The magnetization curve of the spin-(3/2, ½, 3/2) XX trimerized chain with single-ion anisotropy

Each cell n ∈ ℤ has spins aₙ, bₙ and cₙ of lengths 3/2, ½ and 3/2 (ħ = 1), and

H = H₀ − h Sᶻ_total, with H₀ = Σₙ [aˣₙbˣₙ + aʸₙbʸₙ + bˣₙcˣₙ + bʸₙcʸₙ + 0.5 (cˣₙaˣₙ₊₁ + cʸₙaʸₙ₊₁) + 2 [(aᶻₙ)² + (cᶻₙ)²]].

Bound M, the ground state's Sᶻ per cell, for h ≥ 0.

Bounds on energies, M and h are rounded outwards (lower ones down, upper ones up). Widths come from the printed bounds.

Let e(h) be the ground-state energy per cell. At h = 3.2, the translates of

K = 0.72 (aˣ₁bˣ₁ + aʸ₁bʸ₁) + 0.28 (aˣ₂bˣ₂ + aʸ₂bʸ₂) + bˣ₁cˣ₁ + bʸ₁cʸ₁ + 0.5 (cˣ₁aˣ₂ + cʸ₁aʸ₂) − 0.04 (aᶻ₁)² + 2.04 (aᶻ₂)² + 2 (cᶻ₁)² − 0.04 aᶻ₁ − 3.16 aᶻ₂ − 3.02 bᶻ₁ − 0.18 bᶻ₂ − 3.2 cᶻ₁

add up to H. The lowest sectors of K begin at −4.515 for total Sᶻ = ½ (46 states), −4.539 for 3/2 (38), −4.548 for 5/2 (25) and −4.530 for 7/2 (13). So e(3.2) ≥ −4.548.

Below, L ≤ e comes in the same way from clusters of up to seven spins, with optimized weights. These are separate certificates, which are not printed, and L(3.2) = −4.5143 improves on the bound from K. A matrix-product state with ⟨H₀⟩ ≤ ε and magnetization m (both rounded safely) gives e ≤ U = ε − hm, rounded up. Reversing all spins shows that M ≥ 0 for h > 0. A ground state at h is a trial state at h′, so (h′ − h)M ≤ U(h) − L(h′), and the best h′ on each side gives the last column. A cluster certificate proves M = 3.5 for h > 5.048.

h | ε | m | U | L | proved M
0 | −1.2211 | 0 | −1.2211 | −1.271 | within ±0.28
0.4 | −1.166 | 0.275 | −1.276 | −1.333 | 0.01 to 0.55
0.8 | −0.9971 | 0.5561 | −1.4419 | −1.496 | 0.27 to 0.82
1.2 | −0.6977 | 0.8546 | −1.7232 | −1.767 | 0.56 to 1.12
1.6 | −0.1911 | 1.2135 | −2.1327 | −2.169 | 0.91 to 1.48
2 | 0.294 | 1.5 | −2.706 | −2.724 | 1.34 to 1.51
2.4 | 0.294 | 1.5 | −3.306 | −3.3138 | 1.455 to 1.511
2.8 | 0.294 | 1.5 | −3.906 | −3.9118 | 1.480 to 1.521
3.2 | 0.294 | 1.5 | −4.506 | −4.5143 | 1.490 to 1.568
3.6 | 1.0065 | 1.6998 | −5.1127 | −5.133 | 1.50 to 2.07
4 | 3.4468 | 2.3416 | −5.9196 | −5.939 | 1.96 to 2.50
4.4 | 4.0841 | 2.5 | −6.9159 | −6.9196 | 2.442 to 2.536
4.8 | 5.0234 | 2.6967 | −7.9207 | −7.9301 | 2.50 to 3.20
5.2 | 9 | 3.5 | −9.2 | −9.2 | 3.5

The trial energy 0.294 − 1.5h exceeds L(2) by at most 0.018 and L(3.2) by at most 0.0083, so 1.5 − 0.018/(h − 2) ≤ M ≤ 1.5 + 0.0083/(3.2 − h) in between. For 2.3 ≤ h ≤ 2.9, this keeps M within 1.440 to 1.528, where 3/2 is 3/7 of saturation. The trial state at h = 2 has, averaged over n, ⟨aᶻₙ⟩ = 0.541, ⟨bᶻₙ⟩ = 0.418, ⟨cᶻₙ⟩ = 0.541, ⟨aˣₙbˣₙ + aʸₙbʸₙ⟩ = −0.348, ⟨bˣₙcˣₙ + bʸₙcʸₙ⟩ = −0.348, ⟨cˣₙaˣₙ₊₁ + cʸₙaʸₙ₊₁⟩ = −1.265, ⟨(aᶻₙ)²⟩ = 0.406 and ⟨(cᶻₙ)²⟩ = 0.406.

At h = 2.8, the rows 2.4 and 3.2 give (−3.3138 + 3.906)/0.4 ≤ M ≤ (−3.906 + 4.5143)/0.4. That interval depends on the cluster (a run of sites in the order a₁, b₁, c₁, a₂, …) as follows.

best of up to three clusters of each length, by the sum of both L | L(2.4) | L(3.2) | M(2.8) | width, as a part of saturation | time
a₁…a₂ | −3.42 | −4.59 | 1.21 to 1.71 | 14% | 0.1 s
c₁…a₃ | −3.337 | −4.52 | 1.42 to 1.54 | 3.4% | 0.3 s
b₁…a₃ | −3.32 | −4.52 | 1.465 to 1.535 | 2.0% | 0.7 s
first table (up to 7 spins) | −3.3138 | −4.5143 | 1.480 to 1.521 | 1.2% | 2 s

The rounded table can't prove an exactly flat plateau, but it limits how wide one can be. A state of magnetization M has ⟨H₀⟩ ≥ L + hM for every row of the first table. To be a ground state it must lie at or below every trial energy, which is possible only between the fields listed here for chosen values of M.

M | ⟨H₀⟩ ≥ | lowest h | highest h
1/2 | −1.096 | (−1.096 + 1.166)/(0.5 − 0.275) ≥ 0.31 | (−0.6977 + 1.096)/(0.8546 − 0.5) ≤ 1.13
3/2 | 0.2882 | (0.2882 + 0.1911)/(1.5 − 1.2135) ≥ 1.67 | (1.0065 − 0.2882)/(1.6998 − 1.5) ≤ 3.60
5/2 | 4.0804 | (4.0804 − 3.4468)/(2.5 − 2.3416) ≥ 4.00 | (5.0234 − 4.0804)/(2.6967 − 2.5) ≤ 4.80